Glauber dynamics of the Ising model with mixed couplings in a field on the square–octagon lattice

Every site of the square–octagon lattice (each site has 2 square bonds and 1 linking bond) has a spin + or −. A configuration's weight has a factor 3/2 per square bond with equal spins, 1/3 per linking bond with equal spins and 3 per +. At rate 1 each site is redrawn given the rest. Bound the generator's least nonzero decay rate Δ, for all large periodic systems whose sides are multiples of 6 cells.

All bounds and ranges are rounded outwards (lower limits down, upper ones up). The percentage width comes from the printed bounds.

Dobrushin's bound. A one-site difference between two coupled copies heals at rate 1. It spreads to a neighbour no faster than its influence, the total variation by which it changes that neighbour's law. So Δ ≥ 1 − Σ influence. Throughout, outside neighbours are treated as independent, even if shared or adjacent, which only adds cases. A site's law, as one neighbour (the partner) changes, with one row for each value of its odds:
other neighbours | odds +:− without the partner | P(+) if the partner is +, − | influence
square bond:
square +, linking + | 3:2 | 9/13, 1/2 | 5/26
square +, linking − | 27:2 | 81/85, 9/10 | 9/170
square −, linking + | 2:3 | 1/2, 4/13 | 5/26
square −, linking − | 6:1 | 9/10, 4/5 | 1/10
linking bond:
square ++ | 27:4 | 9/13, 81/85 | 288/1105
square +− | 3:1 | 1/2, 9/10 | 2/5
square −− | 4:3 | 4/13, 4/5 | 32/65
Here 1 − (2·5/26 + 1·32/65) gives Δ ≥ 8/65.

Pairs. Minus the generator is a sum H of projectors hₓ = 1 − (conditional average over site x), which commute unless adjacent, so H² ≥ H + Σ{h,h′} over bonds. Also {h,h′} ≥ −c(h + h′), with c the two sites' maximal correlation given the rest. The largest distinct values:
bond | their odds without each other | joint weights | c²
square | 3:2, 3:2 | [[9,4], [4,4]] | 20²/(13·8·13·8) = 25/676
linking | 4:3, 4:3 | [[16,36], [36,9]] | 1152²/(52·45·52·45) = 1024/4225
So the largest c on each bond equals the largest influence, and this gains nothing on Dobrushin.

The coefficient of h may depend on the other sites, which h leaves alone. An exact check shows {h,h′} + ah + a′h′ ≥ 0 with these a, listed by the site's odds without its partner, for partner +, −:
square bond: 3:2 → 0.25, 0.15; 27:2 → 0.14, 0.01; 6:1 → 0.13, 0.07; 2:3 → 0.24, 0.17
linking bond: 27:4 → 0.25, 0.46; 3:1 → 0.36, 0.61; 4:3 → 0.42, 0.62
Over its bonds, a site's a add up to 2·0.25 + 0.25 = 0.75 amid square ++, linking +; 0.15 + 0.24 + 0.36 = 0.75 amid square +−, linking +; 2·0.14 + 0.46 = 0.74 amid square ++, linking −; 0.01 + 0.13 + 0.61 = 0.75 amid square +−, linking −; 2·0.17 + 0.42 = 0.76 amid square −−, linking +; 2·0.07 + 0.62 = 0.76 amid square −−, linking −. The largest possible sum is 0.76, so Δ ≥ 0.24.

Clusters. A semidefinite program shares the products in H² among the bonds and the connected sets of k sites, so that each set's Σb{h,h′} + Σah is ≥ 0 for every boundary. Then Δ ≥ 1 − Σa, summed over the sets that contain a site.
k | shapes | boundary cases | Δ ≥ (each a constant) | Δ ≥ (each a depends on the neighbours) | unknowns in the latter | seconds
2 | 2 | 16 | 0.123 | 0.262 | 14 | 0.01
3 | 2 | 60 | 0.193 | 0.311 | 55 | 0.06
4 | 5 | 157 | 0.245 | 0.327 | 120 | 0.8
5 | 6 | 452 | 0.275 | 0.333 | 254 | 14
Without the positive products of non-neighbours, k = 5 gives 0.283.

Upper bound. Δ ≤ ⟨H²⟩/⟨H⟩ for any test function. Take Σεₓuₓ, with u = 1, −1 on +, − and ε changing sign across linking bonds only. With dₓ = hₓuₓ, the ratio is 1 + 2Σ_bonds Re(ε*ε′)⟨dd′⟩/Σ_sites |ε|²⟨d²⟩. Each average lies between its extremes over all boundary conditions of a surrounding patch:
patch | ⟨d²⟩ | ⟨dd′⟩ square | ⟨dd′⟩ linking | Δ ≤
6 sites (0.01 s) | 0.483 to 0.802 | −0.136 to −0.055 | 0.19 to 0.287 | 0.626
10 sites (0.02 s) | 0.638 to 0.782 | −0.131 to −0.073 | 0.202 to 0.259 | 0.555
14 sites (0.03 s) | 0.664 to 0.765 | −0.129 to −0.094 | 0.219 to 0.249 | 0.468
20 sites (0.6 s) | 0.689 to 0.741 | −0.121 to −0.101 | 0.229 to 0.245 | 0.419
Per cell, the last is 1 + (−8·0.101 − 4·0.229)/(4·0.741). So 0.333 ≤ Δ ≤ 0.419, a width of 21% of the upper bound.